Smearing bounds for a quantum plasma of four species

Point charges Z fill space on a rigid background of charge density −3/(4πr_s³), with Coulomb forces, in Hartree units. We bound the ground-state energy per particle, ε, at r_s = 0.02, 0.3, 2 and 8.

Species | Fixed share | Z | Mass | Statistics
A | 0.1 | 1 | 1 | Fermi, four flavours
B | 0.1 | 3 | 2 | Bose
C | 0.2 | 4 | 4 | Bose
D | 0.6 | 5 | 5 | Bose

Bounds are rounded outwards (lower ones down, upper ones up) unless marked ≈, and each species' trial energy is rounded up. Gaps come from the printed numbers.

Following Lieb and Narnhofer, smear each charge over a radius R, with a share Q(y) of it within yR. By Newton's theorem that lowers the repulsion, and with the self-energies Z²α/R added the electrostatic energy is positive. Here α = (1 + ∫₀¹Q²/y² dy)/2. The background costs ZβR²/(2r_s³) more, with β = ∫₀¹y² dQ. The best R = r_s∛(Zα/β) bounds the potential energy by −cZ^(5/3)/r_s, where c = (3/2)∛(α²β).

(a) The density ∝ y²(1 + y²)(1 − y⁵) has Q = (84/67)y⁵ + (60/67)y⁷ − (42/67)y¹⁰ − (35/67)y¹², so Q²/y² = (7056/4489)y⁸ + (10080/4489)y¹⁰ + (3600/4489)y¹² − (7056/4489)y¹³ − (10920/4489)y¹⁵ − (4200/4489)y¹⁷ + (1764/4489)y¹⁸ + (2940/4489)y²⁰ + (1225/4489)y²². Then 2α = 1 + 784/4489 + 10080/49379 + 3600/58357 − 504/4489 − 1365/8978 − 700/13467 + 1764/85291 + 140/4489 + 1225/103247 = 1999420675/1683132594, and β = 60/67 + 140/201 − 35/67 − 30/67 = 125/201. So ∛(α/β) = 0.9848 and c ≤ 0.9047.

(b) The density ∝ (1 + 3y²)(1 − y²)²/y has Q = (12/7)y² + (6/7)y⁴ − (20/7)y⁶ + (9/7)y⁸, so Q²/y² = (144/49)y² + (144/49)y⁴ − (444/49)y⁶ − (24/49)y⁸ + (508/49)y¹⁰ − (360/49)y¹² + (81/49)y¹⁴. Then 2α = 1 + 48/49 + 144/245 − 444/343 − 8/147 + 508/539 − 360/637 + 27/245 = 1255168/735735, and β = 6/7 + 4/7 − 15/7 + 36/35 = 11/35. So ∛(α/β) = 1.395 and c ≤ 0.9173.

(c) The density ∝ y(1 + 4y)(1 − y) has Q = (15/11)y⁴ + (36/11)y⁵ − (40/11)y⁶, so Q²/y² = (225/121)y⁶ + (1080/121)y⁷ + (96/121)y⁸ − (2880/121)y⁹ + (1600/121)y¹⁰. Then 2α = 1 + 225/847 + 135/121 + 32/363 − 288/121 + 1600/1331 = 36097/27951, and β = 10/11 + 180/77 − 30/11 = 40/77. So ∛(α/β) = 1.075 and c ≤ 0.9009.

The uniform ball has α = β = 3/5 and c = 9/10, the best of these. Here ⟨Z^(5/3)⟩ = 0.1 + 0.1 × 6.24025 + 0.2 × 10.0794 + 0.6 × 14.6201 = 11.5120, which one radius for all would raise to ∛(⟨Z²⟩²⟨Z⟩) = ∛(19.2² × 4.2) = 11.5687. Ideal Fermi seas bound the kinetic energy by (0.1 × 0.0576090)/r_s² ≈ 0.00576090/r_s². From above, fermions take the best of a Fermi sea, a polarized one and a polarized determinant of Gaussians on a bcc lattice while bosons take a Bogoliubov state or a bcc crystal of Gaussians. The species are either mixed but independent, or apart in neutral domains, and the table has each one's energy per particle.

r_s | 0.02 | 0.3 | 2 | 8
ε ≥, uniform balls of one radius | −506.2 | −34.65 | −5.205 | −1.302
ε ≥, (a) | −506.4 | −34.66 | −5.207 | −1.302
ε ≥, (b) | −513.6 | −35.14 | −5.279 | −1.320
ε ≥, (c) | −504.2 | −34.51 | −5.185 | −1.297
ε ≥, uniform balls with R ∝ ∛Z | −503.7 | −34.48 | −5.179 | −1.296
A mixed | 138.8 (sea) | 0.30 (sea) | −0.046 (polarized) | −0.021 (crystal)
B mixed | −38.9 (Bogoliubov) | −4.74 (crystal) | −0.986 (crystal) | −0.268 (crystal)
C mixed | −95.0 (Bogoliubov) | −13.31 (crystal) | −2.366 (crystal) | −0.620 (crystal)
D mixed | −217.9 (Bogoliubov) | −31.30 (crystal) | −5.406 (crystal) | −1.407 (crystal)
ε ≤, mixed | −139.7 | −21.88 | −3.820 | −0.997
A apart | 1722.1 (sea) | 6.53 (sea) | −0.007 (sea) | −0.045 (crystal)
B apart | −84.3 (Bogoliubov) | −7.68 (crystal) | −2.143 (crystal) | −0.617 (crystal)
C apart | −158.8 (Bogoliubov) | −20.96 (crystal) | −3.984 (crystal) | −1.062 (crystal)
D apart | −242.4 (Bogoliubov) | −34.53 (crystal) | −6.017 (crystal) | −1.570 (crystal)
ε ≤, apart | −13.4 | −25.02 | −4.622 | −1.220
best gap/(0.9⟨Z^(5/3)⟩/r_s) | 70% | 27% | 11% | 5.9%